The zero-point energy of springs on an infinite decorated chain of three sites per cell

Each site has a position x and a momentum p = −i∂/∂x. H is the sum of h over all shifts of the site numbers by multiples of 3. Enclose the ground-state energy per cell, e₀, for
  (a) 2h = p₁² + p₂² + p₃² + x₁² + x₂² + x₃² + 4(x₁ − x₂)² + 4(x₁ − x₄)² + 2(x₁ − x₅)² + 3(x₂ − x₃)² + 2(x₃ − x₆)²
  (b) 2h = p₁² + p₂² + p₃² + x₁² + x₂² + x₃² + 3(x₁ − x₂)² + 3(x₁ − x₄)² + 3(x₁ − x₅)² + 3(x₂ − x₃)² + 3(x₃ − x₆)²

Bounds are rounded outwards (lower ones down, upper ones up), and the rounded matrix W has its diagonal lowered where the proof needs it. Percentages come from the rounded numbers as printed.

(a) The potential is xᵀKx/2, with K = {K₁₁ = 15, K₁₂ = −4, K₁₄ = −4, K₁₅ = −2, K₂₂ = 10, K₂₃ = −3, K₃₃ = 8, K₃₆ = −2}, symmetric and periodic, with traces taken per cell. Dropping the springs gives e₀ ≥ 3/2 = 1.5, and a product of Gaussians gives e₀ ≤ ½Σ√Kᵢᵢ = √2 + √10/2 + √15/2 ≤ 4.9319. The exact answer is ½ tr √K, so let W be a rounded, symmetric √K. With A = ∇ + Wx and R = K − W², 2H = A†·A + ΣWᵢᵢ + xᵀRx. If R is diagonally dominant then R ⪰ 0, and ½ tr W is a lower bound. The energy of the state exp(−xᵀWx/2) exceeds that by ¼ tr(RW⁻¹), which is at most (tr R)/(4w) if W ⪰ w > 0.

Keeping only the diagonal and the bonds, take W = {W₁₁ = 3.2, W₁₂ = −0.6, W₁₄ = −0.6, W₁₅ = −0.4, W₂₂ = 2.5, W₂₃ = −0.5, W₃₃ = 2.3, W₃₆ = −0.4}.
Then R = {R₁₁ = 3.52, R₁₂ = −0.82, R₁₃ = −0.3, R₁₄ = −0.4, R₁₅ = −0.08, R₁₆ = −0.2, R₁₇ = −0.36, R₁₈ = −0.24, R₂₂ = 2.98, R₂₃ = −0.6, R₂₄ = −0.36, R₂₅ = −0.24, R₂₆ = −0.2, R₃₃ = 2.14, R₃₅ = −0.2, R₃₆ = −0.16, R₃₉ = −0.16}, whose diagonal dominates by 0, 0, 0. So e₀ ≥ 4. Gershgorin's discs give w = 1, and e₀ ≤ 4 + 8.64/(4·1) = 6.16, which does not improve on the earlier upper bound.

Keeping only the entries with |i − j| ≤ 6, take W = {W₁₁ = 3.4, W₁₂ = −0.65, W₁₃ = −0.05, W₁₄ = −0.6, W₁₅ = −0.35, W₁₆ = −0.05, W₁₇ = −0.05, W₂₂ = 2.75, W₂₃ = −0.55, W₂₄ = −0.05, W₂₅ = −0.05, W₂₆ = −0.05, W₃₃ = 2.45, W₃₅ = −0.05, W₃₆ = −0.4, W₃₉ = −0.05}.
Then R = {R₁₁ = 2.1625, R₁₂ = −0.2925, R₁₃ = −0.135, R₁₄ = −0.2425, R₁₅ = −0.3025, R₁₆ = 0.0175, R₁₇ = −0.0375, R₁₈ = −0.2625, R₁₉ = −0.0725, R₁,₁₀ = −0.06, R₁,₁₁ = −0.0175, R₁,₁₂ = −0.005, R₁,₁₃ = −0.0025, R₂₂ = 1.5775, R₂₃ = −0.235, R₂₄ = −0.135, R₂₅ = −0.04, R₂₆ = −0.025, R₂₇ = −0.065, R₂₈ = −0.0225, R₂₉ = −0.0525, R₂,₁₀ = −0.0025, R₂,₁₂ = −0.0025, R₃₃ = 1.36, R₃₄ = −0.115, R₃₅ = −0.0075, R₃₆ = −0.1375, R₃₇ = −0.0075, R₃₈ = −0.05, R₃₉ = 0.0825, R₃,₁₁ = −0.0025, R₃,₁₂ = −0.04, R₃,₁₅ = −0.0025}, whose diagonal dominates by 0.0475, 0, 0.1075. So e₀ ≥ 4.3. Gershgorin's discs give w = 0.8, and e₀ ≤ 4.3 + 5.1/(4·0.8) = 943/160 ≤ 5.8938, which does not improve on the earlier upper bound.

Hence 4.3 ≤ e₀ ≤ 4.9319, a gap of 18% of the upper bound on what the springs add (4.9319 − 1.5 = 3.4319). Numerically (uncertified) e₀ ≈ 4.7230, so the lower bound has 67% of the slack.

(b) Now K = {K₁₁ = 13, K₁₂ = −3, K₁₄ = −3, K₁₅ = −3, K₂₂ = 10, K₂₃ = −3, K₃₃ = 10, K₃₆ = −3}. Without springs, e₀ ≥ 3/2 = 1.5, and a product of Gaussians gives e₀ ≤ ½Σ√Kᵢᵢ = √10 + √13/2 ≤ 4.9651.

Keeping only the diagonal and the bonds, take W = {W₁₁ = 3, W₁₂ = −0.5, W₁₄ = −0.5, W₁₅ = −0.5, W₂₂ = 2.5, W₂₃ = −0.5, W₃₃ = 2.5, W₃₆ = −0.5}.
Then R = {R₁₁ = 3, R₁₂ = −0.5, R₁₃ = −0.25, R₁₄ = −0.25, R₁₅ = −0.5, R₁₆ = −0.25, R₁₇ = −0.25, R₁₈ = −0.25, R₂₂ = 3, R₂₃ = −0.5, R₂₄ = −0.25, R₂₅ = −0.25, R₂₆ = −0.25, R₃₃ = 3, R₃₅ = −0.25, R₃₆ = −0.5, R₃₉ = −0.25}, whose diagonal dominates by 0, 0, 0. So e₀ ≥ 4. Gershgorin's discs give w = 1, and e₀ ≤ 4 + 9/(4·1) = 25/4 = 6.25, which does not improve on the earlier upper bound.

Keeping only the entries with |i − j| ≤ 6, take W = {W₁₁ = 3.18, W₁₂ = −0.52, W₁₃ = −0.06, W₁₄ = −0.48, W₁₅ = −0.52, W₁₆ = −0.06, W₁₇ = −0.04, W₂₂ = 2.76, W₂₃ = −0.52, W₂₄ = −0.06, W₂₅ = −0.06, W₂₆ = −0.06, W₂₇ = −0.02, W₂₈ = −0.02, W₃₃ = 2.84, W₃₄ = −0.02, W₃₅ = −0.06, W₃₆ = −0.52, W₃₈ = −0.02, W₃₉ = −0.04}.
Then R = {R₁₁ = 1.8712, R₁₂ = −0.2616, R₁₃ = −0.024, R₁₄ = −0.2932, R₁₅ = −0.2308, R₁₆ = −0.002, R₁₇ = −0.0188, R₁₈ = −0.3168, R₁₉ = −0.096, R₁,₁₀ = −0.0488, R₁,₁₁ = −0.0324, R₁,₁₂ = −0.0048, R₁,₁₃ = −0.0016, R₂₂ = 1.5516, R₂₃ = −0.2224, R₂₄ = 0.0196, R₂₅ = −0.0376, R₂₆ = −0.0044, R₂₇ = 0.054, R₂₈ = 0.0512, R₂₉ = −0.0708, R₂,₁₀ = −0.0144, R₂,₁₁ = −0.014, R₂,₁₂ = −0.0048, R₂,₁₃ = −0.0012, R₂,₁₄ = −0.0004, R₃₃ = 1.1048, R₃₄ = −0.0184, R₃₅ = −0.0224, R₃₆ = −0.1564, R₃₇ = −0.0492, R₃₈ = 0.0356, R₃₉ = −0.0584, R₃,₁₀ = −0.004, R₃,₁₁ = −0.0152, R₃,₁₂ = −0.0428, R₃,₁₃ = −0.0004, R₃,₁₄ = −0.0012, R₃,₁₅ = −0.0016}, whose diagonal dominates by 0.0168, 0.0376, 0.0108. So e₀ ≥ 4.39. Gershgorin's discs give w = 0.82, and e₀ ≤ 4.39 + 4.5276/(4·0.82) ≤ 5.7704, which does not improve on the earlier upper bound.

Hence 4.39 ≤ e₀ ≤ 4.9651, a gap of 17% of the upper bound on what the springs add (4.9651 − 1.5 = 3.4651). Numerically e₀ ≈ 4.7595, so the lower bound has 64% of the slack.